Boundary terms in a cluster bound for the t–J–V model on the honeycomb lattice at n = 1/2

Spin-½ electrons move on an infinite two-dimensional lattice with sites A and B in each cell, and the operators c are projected so that no site is doubly occupied. Each cell's bonds, with the far end's cell offset in brackets, are A–B, B–A(1,0), B–A(0,1). Each site has three bonds.

  H = Σ_bonds [−t T_ij + V n_i n_j + J(S_i·S_j − (1/4) n_i n_j)],

with T_ij = Σ_σ (c†_iσ c_jσ + h.c.), n_i = n_i↑ + n_i↓ and S_i the spin at i. Here t = 1, V = 1 and J = 1. There are n = 1/2 electrons per site, or 1 per cell, and e is the ground-state energy per site.

Take the cluster A01 B01 A02 B02 B10 A11 B11, with sites numbered 1 to 7 in that order. Sites are named by position, so B10 is site B of cell (1,0). Which equalities between the means of equivalent operators raise its lower bound on e most, once the weights of H's own terms are optimized?

Bounds are rounded outwards (lower ones down, upper ones up). Gaps and percentages come from the printed numbers.

Averaging a ground state over the lattice's symmetries keeps its energy and gives equivalent terms equal means. All sites are equivalent. So if a cluster operator h has the same total coefficient, for each type of term, as one cell of H − μ Σ n_i, then 2e − μ = ⟨h⟩, which is at least the lowest level λ of h over all sectors of particle number and Sᶻ. Each bound has its own best μ, and a cluster's means refer to a mixture of the lowest states of h with the right density. The cluster has the bonds 12 23 26 34 56 67. Equal weights give
  h = −0.5(T_12 + T_23 + T_26 + T_34 + T_56 + T_67) + 0.5(S_1·S_2 + S_2·S_3 + S_2·S_6 + S_3·S_4 + S_5·S_6 + S_6·S_7) + 0.375(n_1 n_2 + n_2 n_3 + n_2 n_6 + n_3 n_4 + n_5 n_6 + n_6 n_7) − μ[(2/7)(n_1 + n_2 + n_3 + n_4 + n_5 + n_6 + n_7)],
and e ≥ −0.9241 at μ ≈ 0.14. The largest sector has 210 states. Some of the means that should agree are (uncertified)
  T_12 0.823, T_23 0.409, T_26 0.349, T_34 0.900, T_56 0.677, T_67 0.677;
  S_1·S_2 −0.036, S_2·S_3 −0.100, S_2·S_6 −0.058, S_3·S_4 −0.028, S_5·S_6 −0.094, S_6·S_7 −0.094;
  n_1 n_2 0.065, n_2 n_3 0.174, n_2 n_6 0.177, n_3 n_4 0.046, n_5 n_6 0.136, n_6 n_7 0.136;
  n_1 0.517, n_2 0.455, n_3 0.485, n_4 0.517, n_5 0.528, n_6 0.470, n_7 0.528.
The optimized weights, at μ = 0.55, round to
  h = −0.35 T_12 − 0.59 T_23 − 1.09 T_26 − 0.16 T_34 − 0.81(T_56 + T_67)/2 + 0.21 S_1·S_2 + 0.67 S_2·S_3 + 1.18 S_2·S_6 + 0.45 S_3·S_4 + 0.49(S_5·S_6 + S_6·S_7)/2 + 0.62 n_1 n_2 + 0.46 n_2 n_3 + 0.41 n_2 n_6 + 0.05 n_3 n_4 + 0.71(n_5 n_6 + n_6 n_7)/2 − 0.38 n_1 − 0.3 n_2 − 0.04 n_3 + 0.05 n_4 − 0.26(n_5 + n_7)/2 − 0.17 n_6.
With 0, 1, 2, … electrons the lowest levels are about 0.00, −1.60, −2.165, −2.200, −2.205, −2.199, −1.79, −0.21. The proved minimum gives e ≥ [−2.2054 + 0.55]/2 = −0.8277. A separate certificate, not shown, has less rounded coefficients, and its own minimum over all particle numbers gives −0.8254.

Upper bounds come from trial states. Uncorrelated sites, filled at random, have energy 0.28125. A Fermi sea with one fixed spin direction on each site (a net spin of 0.25 per site, densities that differ by up to 0.14 on equivalent sites) gives e ≤ −0.5156. Separate strips holding 11/12 of the bonds, in matrix-product states of bond dimension 120, give e ≤ −0.5740. A gap is the distance from a lower bound to −0.5740, relative to the energy 0.28125 + 0.5740 ≈ 0.8553 gained over the uncorrelated sites.

If operators F and G are equivalent in the lattice, a multiple of F − G may be added to h, and the best one forces ⟨F⟩ = ⟨G⟩. We write S_ij = ½ c†_i σ c_j + h.c. (σ being the Pauli matrices). For the five types of operator whose means disagree most, among simple ones on up to three orbitals, imposing just the most violated relation gives
  T_13 − T_47, with mean 0.881: e ≥ −0.8016;
  T_14 − T_35, with mean 0.575: e ≥ −0.8160;
  n_7 T_24 − n_2 T_47, with mean 0.364: e ≥ −0.8088;
  n_7 T_36 − n_3 T_47, with mean 0.358: e ≥ −0.8103;
  n_5 T_24 − n_5 T_47, with mean 0.329: e ≥ −0.8126.
Each step below makes such trials and keeps the best, reoptimizing all coefficients. An arrow is a translation, and ~ another symmetry.
step | F | G | their sites | ⟨F⟩, ⟨G⟩ before | both after | lower bound | its rise as a share of the starting gap
1 | T_13 | T_47 | A01 A02 ~ B02 B11 | 0.536, −0.345 | 0.308 | −0.8016 | 9.5%
2 | n_6 T_57 | n_3 T_24 | A11 B10 B11 → A02 B01 B02 | 0.173, 0.045 | 0.124 | −0.7928 | 3.5%
3 | S_4·S_7 | S_1·S_3 | B02 B11 ~ A01 A02 | −0.0001, −0.128 | −0.091 | −0.7898 | 1.2%
4 | n_2 T_15 | n_7 T_46 | B01 A01 B10 ~ B11 B02 A11 | 0.151, 0.003 | 0.058 | −0.7872 | 1.0%
5 | S_2·S_7 | S_5·S_7 | B01 B11 ~ B10 B11 | −0.043, −0.134 | −0.069 | −0.7852 | 0.8%
6 | n_5 T_37 | n_7 T_15 | B10 A02 B11 ~ B11 A01 B10 | 0.150, 0.039 | 0.084 | −0.7839 | 0.5%
7 | n_2 T_13 | n_2 T_36 | B01 A01 A02 ~ B01 A02 A11 | 0.133, 0.067 | 0.095 | −0.7825 | 0.6%
8 | S_4·S_37 | S_6·S_37 | B02 A02 B11 ~ A11 A02 B11 | −0.015, −0.097 | −0.091 | −0.7805 | 0.8%
9 | S_7·S_46 | S_6·S_15 | B11 B02 A11 ~ A11 A01 B10 | −0.042, −0.094 | −0.068 | −0.7784 | 0.8%
10 | n_4 T_37 | n_2 T_46 | B02 A02 B11 ~ B01 B02 A11 | 0.139, 0.050 | 0.071 | −0.7772 | 0.5%
11 | T_57 | T_16 | B10 B11 ~ A01 A11 | 0.314, 0.255 | 0.274 | −0.7763 | 0.4%
12 | T_17 | T_14 | A01 B11 ~ A01 B02 | 0.060, −0.037 | 0.021 | −0.7758 | 0.2%

At step 2 the largest mismatch, 0.192 between T_37 and T_46, would have gained 0.0020, against 0.0088 for the one kept.

Optimizing the weights of H's terms imposes 21 relations and gives −0.8254. Whole families add to that:
family | more relations | lower bound | share of that gap closed
+ T_ij | 11 | −0.7883 | 15%
+ S_i·S_j | 11 | −0.8040 | 8.5%
+ n_i n_j | 11 | −0.8210 | 1.8%
+ n_k n_i n_j | 24 | −0.8214 | 1.6%
+ the families on up to two orbitals together | 33 | −0.7779 | 19%
The single families' largest mismatches at the optimized weights are T_13 0.536 against T_47 −0.345; S_4·S_7 −0.020 against S_5·S_7 −0.177; n_3 n_5 0.238 against n_1 n_4 0.173; n_1 n_6 n_7 0.074 against n_1 n_3 n_4 0.031.

Result: −0.7758 ≤ e ≤ −0.5740, a gap of 24%. The lower bound comes from step 12, by a separate certificate that is not shown. The best mean-field energy found, −0.5156, is too high by 0.0584 to 0.2602.